One electron on the bare nuclei of C₅H₅NS (SMILES Sc1ccccn1)

The 12 nuclei of C₅H₅NS are fixed by this idealized Z-matrix, in bohr and degrees:
S1
C2 S1 3.35
C3 C2 2.6 S1 121
C4 C3 2.65 C2 119 S1 180
C5 C4 2.65 C3 119 C2 0
C6 C5 2.6 C4 118 C3 0
N7 C6 2.55 C5 124 C4 0
H8 S1 2.55 C2 94 C3 180
H9 C3 2.05 C2 121 S1 0
H10 C4 2.05 C3 120 C2 180
H11 C5 2.05 C4 121 C3 180
H12 C6 2.05 C5 121 C4 180
One nonrelativistic electron in ℝ³ has H = −½Δ − Σ Zᵢ/rᵢ in atomic units. We enclose the deepest levels of this ion, C₅H₅NS⁵⁷⁺.

Bounds are rounded outwards (lower ones down, upper ones up). Percentages come from the printed numbers.

Near a nucleus Z, the other 11 attract by Φ + U₁ + U₂ + …, where the multipole Uₗ has the angular mean square (Mₗrˡ)²/(2l+1), so M₁ is the field. Its 1s level should be near e = −Z²/2 − Φ. Distances are shown rounded, but all sums use them unrounded.
S1: Φ = 6/3.35 + 6/5.19 + 6/7.64 + 6/8.54 + 6/7.43 + 7/5.06 + 1/2.55 + 1/5.50 + 1/9.27 + 1/10.6 + 1/8.95 ≈ 7.514, so e ≈ −135.514. The fields, 0.53 from C2, 0.27 from N7, 0.22 from C3, 0.15 from H8 and 7 more, combine to M₁ = 1.32; M₂ = 0.247 and M₃ = 0.066.

Cutting space into disjoint balls and their exterior, with Neumann conditions, lowers every level. For a nucleus alone in a ball of radius d, the slopes of hydrogen's regular s and p solutions at Zd give floors, in units of Z²: S (d = 0.9) has its first two levels above −0.501×256 and −0.127×256; N (d = 0.7) has no level under −0.508×49; C (d = 0.7) has no level under −0.522×36; H (d = 0.6) has no level under −2.557. In S1's ball the others attract by at most Σ Z/(distance − 0.9) ≈ 6/2.45 + 6/4.29 + 6/6.74 + 6/7.64 + 6/6.53 + 7/4.16 + 1/1.65 + 1/4.60 + 1/8.37 + 1/9.69 + 1/8.05, which rounds up to 9.3. The exterior's potential is harmonic, so it is lowest on some ball's surface. For each ball, here are that attraction, the floors under its first two levels, and the floor under the potential on its surface.
ball | others | first | second | surface
S1 | 9.3 | −137.6 | −41.9 | −27.1
C2 | 18.6 | −37.4 | – | −27.2
C3 | 16.1 | −34.9 | – | −24.7
C4 | 14.8 | −33.6 | – | −23.4
C5 | 14.7 | −33.5 | – | −23.3
C6 | 15.4 | −34.2 | – | −24.0
N7 | 15.7 | −40.6 | – | −25.7
H8 (the worst H) | 15.3 | −17.9 | – | −17.0
So at most one level lies under ρ = −41.9, set by S1's second level, and the ground energy is at least −137.6, against −1682 for the united atom. The balls tried give no ρ a full hartree above the 1s levels of C and N, so those aren't enclosed.

With that count, Temple's lower bound lies about σ²/(−41.9 − e) under the energy of a trial function with variance σ². A plain 1s has σ² ≈ M₁²/Z² + 9M₂²/2Z⁴ + 45M₃²/Z⁶. The factor 1 + Σ Uₗ(1/(lZ²) + r/((l+1)Z)), over l ≤ L, cancels those multipoles and gains about 9M₁²/4Z⁴ + 15M₂²/2Z⁶ + 525M₃²/8Z⁸.
S1: σ² ≈ 1.32²/256 + 0.247²/14564 + 0.066²/372827 ≈ 0.0068, and with every remainder bounded it is at most 0.0068, costing 0.0068/93.6 = 7.3×10⁻⁵. Polarizing gains 6.0×10⁻⁵ + 2.7×10⁻⁸ + 6.7×10⁻¹¹, and leaves σ² ≤ 4.7×10⁻⁶, 3.9×10⁻⁸, 2.6×10⁻⁸ for L = 1, 2, 3.

Temple's and Ritz's bounds take 0.1 s of interval arithmetic. The table has the level's enclosure without polarization, its widths before rounding as L grows, and the best enclosure.
level | near | L=0 | widths at L=1, 2, 3 | best | width/Φ
1 | S1 | [−135.513605, −135.513531] | 5×10⁻⁸, 4×10⁻¹⁰, 2×10⁻¹⁰ | [−135.513591265, −135.513591264] | 1×10⁻⁸%

To more digits S1's e is in [−135.5135318, −135.5135317], so level 1 lies between 5.94×10⁻⁵ and 5.96×10⁻⁵ below it. The balls' −137.6 was 1.5% too low.